A sum of squares for a cluster–Ising model on a tetrahedron

Each site has a spin ½ with Pauli matrices X, Y, Z, and a string is a product of these. Enclose the lowest eigenvalue E₀ of
  (a) H = −2X₁Z₂Z₃Z₄ − 2Z₁X₂Z₃Z₄ − 2Z₁Z₂X₃Z₄ − 2Z₁Z₂Z₃X₄ − 3Z₁Z₂ − 3Z₁Z₃ − 3Z₁Z₄ − 3Z₂Z₃ − 3Z₂Z₄ − 3Z₃Z₄
  (b) H = −X₁Z₂Z₃Z₄ − Z₁X₂Z₃Z₄ − Z₁Z₂X₃Z₄ − Z₁Z₂Z₃X₄ − 2X₁X₂ − 2X₁X₃ − 2X₁X₄ − 2X₂X₃ − 2X₂X₄ − 2X₃X₄

Bounds are rounded outwards (lower ones down, upper ones up). Percentages come from the rounded numbers as printed.

(a) Giving each term its own lowest eigenvalue, E₀ ≥ −26. The aim is to write the energy as a constant plus squares A†A, whose means cannot be negative. H is unchanged by the site permutations (1 2 3 4) and (1 2). Average the ground state over the group that these generate, and write ≃ between operators that then have equal means. Then H ≃ −8Z₁Z₂Z₃X₄ − 18Z₁Z₂. In A†A, two strings with real coefficients leave a cross term only if they commute, and a relative factor i reverses that. Take
  A₁ = 9Y₁Z₂ − 9Y₁Z₄ + 3X₁Y₂Z₃Z₄ + X₁Z₂Y₃Z₄ − X₁Z₂Z₃Y₄
    A₁² = 173 − 162Z₂Z₄ − 54Z₁X₂Z₃Z₄ − 18Z₁Z₂Z₃X₄ + 6X₂X₃ − 6X₂X₄ − 2X₃X₄ ≃ 173 − 162Z₁Z₂ − 72Z₁Z₂Z₃X₄ − 2X₁X₂
Let W = A₁², and compare it with the energy term by term:
operator | coefficient in W | in 9H
Z₁Z₂Z₃X₄ | −72 | −72
Z₁Z₂ | −162 | −162
X₁X₂ | −2 | 0
1 | 173 | 0
So 9H ≃ W − 173 + 2X₁X₂. As ⟨W⟩ ≥ 0 and no string's mean exceeds 1 in size, E₀ ≥ (−173 − 2)/9 = −175/9 ≥ −19.4445.

For an upper bound, start from the uniform mixture with Z₁Z₂ = Z₁Z₃ = Z₁Z₄ = 1. With c = cos θ and s = sin θ, U = exp(iθG/2) has U†PU = cP + i·sPG if P anticommutes with G. Apply U in turn for
  G = Z₂Y₃Z₄, c₁ = 40/41, s₁ = −9/41
  G = Y₂Z₃Z₄, c₂ = 40/41, s₂ = −9/41
  G = Z₂Z₃Y₄, c₃ = 40/41, s₃ = −9/41
  G = Y₁Z₂Z₄, c₄ = 40/41, s₄ = −9/41
Only products of the fixed strings have nonzero means in the starting state, so ⟨X₁Z₂Z₃Z₄⟩ = −c₁s₄ = 360/1681, ⟨Z₁X₂Z₃Z₄⟩ = −s₂ = 9/41, ⟨Z₁Z₂X₃Z₄⟩ = −s₁c₄ = 360/1681, ⟨Z₁Z₂Z₃X₄⟩ = −s₃ = 9/41, ⟨Z₁Z₂⟩ = c₂c₄ = 1600/1681, ⟨Z₁Z₃⟩ = c₁c₄ = 1600/1681, ⟨Z₁Z₄⟩ = c₃c₄ = 1600/1681, ⟨Z₂Z₃⟩ = c₁c₂ = 1600/1681, ⟨Z₂Z₄⟩ = c₂c₃ = 1600/1681, ⟨Z₃Z₄⟩ = c₁c₃ = 1600/1681. This gives ⟨H⟩ = −2·(360/1681) − 2·(9/41) − 2·(360/1681) − 2·(9/41) − 3·(1600/1681) − 3·(1600/1681) − 3·(1600/1681) − 3·(1600/1681) − 3·(1600/1681) − 3·(1600/1681) ≤ −18.8673.

Hence −19.4445 ≤ E₀ ≤ −18.8673, a gap of 3.1% of the trial energy's depth below the spectrum's mean (at 0). Numerically (uncertified) E₀ ≈ −18.9403, so the lower bound has 87% of the slack.

(b) Term by term, E₀ ≥ −16. Average as before. Then H ≃ −4Z₁Z₂Z₃X₄ − 12X₁X₂. Take
  A₁ = 3Z₁Z₂Z₃X₄ − 3iZ₁Z₂Y₃ − Y₃Y₄
    A₁†A₁ = 19 − 18X₃X₄ − 6Z₁Z₂X₃Z₄ ≃ 19 − 18X₁X₂ − 6Z₁Z₂Z₃X₄
Let W = 2A₁†A₁:
operator | in W | in 3H
Z₁Z₂Z₃X₄ | 2·(−6) = −12 | −12
X₁X₂ | 2·(−18) = −36 | −36
1 | 2·19 = 38 | 0
So 3H ≃ W − 38. As ⟨W⟩ ≥ 0, E₀ ≥ −38/3 ≥ −12.6667.

For an upper bound, take these blocks side by side (unnormalized, with Z = 1 on ↑):
  |↑⟩ − |↓⟩ on site 1, with ⟨X₁⟩ = −1, ⟨Z₁⟩ = 0
  5|↑↑↑⟩ − 6|↑↑↓⟩ − 6|↑↓↑⟩ + 5|↑↓↓⟩ − 6|↓↑↑⟩ + 5|↓↑↓⟩ + 5|↓↓↑⟩ − 6|↓↓↓⟩ on sites 2, 3 and 4, with ⟨X₂⟩ = ⟨X₃⟩ = ⟨X₄⟩ = −60/61, ⟨X₂X₃⟩ = ⟨X₂X₄⟩ = ⟨X₃X₄⟩ = 1, ⟨X₂Z₃Z₄⟩ = ⟨Z₂X₃Z₄⟩ = ⟨Z₂Z₃X₄⟩ = 0, ⟨Z₂Z₃Z₄⟩ = −11/61
A term's mean is the product of its parts' means in the blocks. This gives ⟨H⟩ = −(−1)·(−11/61) − 2·(−1)·(−60/61) − 2·(−1)·(−60/61) − 2·(−1)·(−60/61) − 2 − 2 − 2 = −737/61 ≤ −12.0819.

Hence −12.6667 ≤ E₀ ≤ −12.0819, a gap of 4.8% of the trial energy's depth below the spectrum's mean (at 0). Numerically E₀ ≈ −12.3445, so the lower bound has 55% of the slack.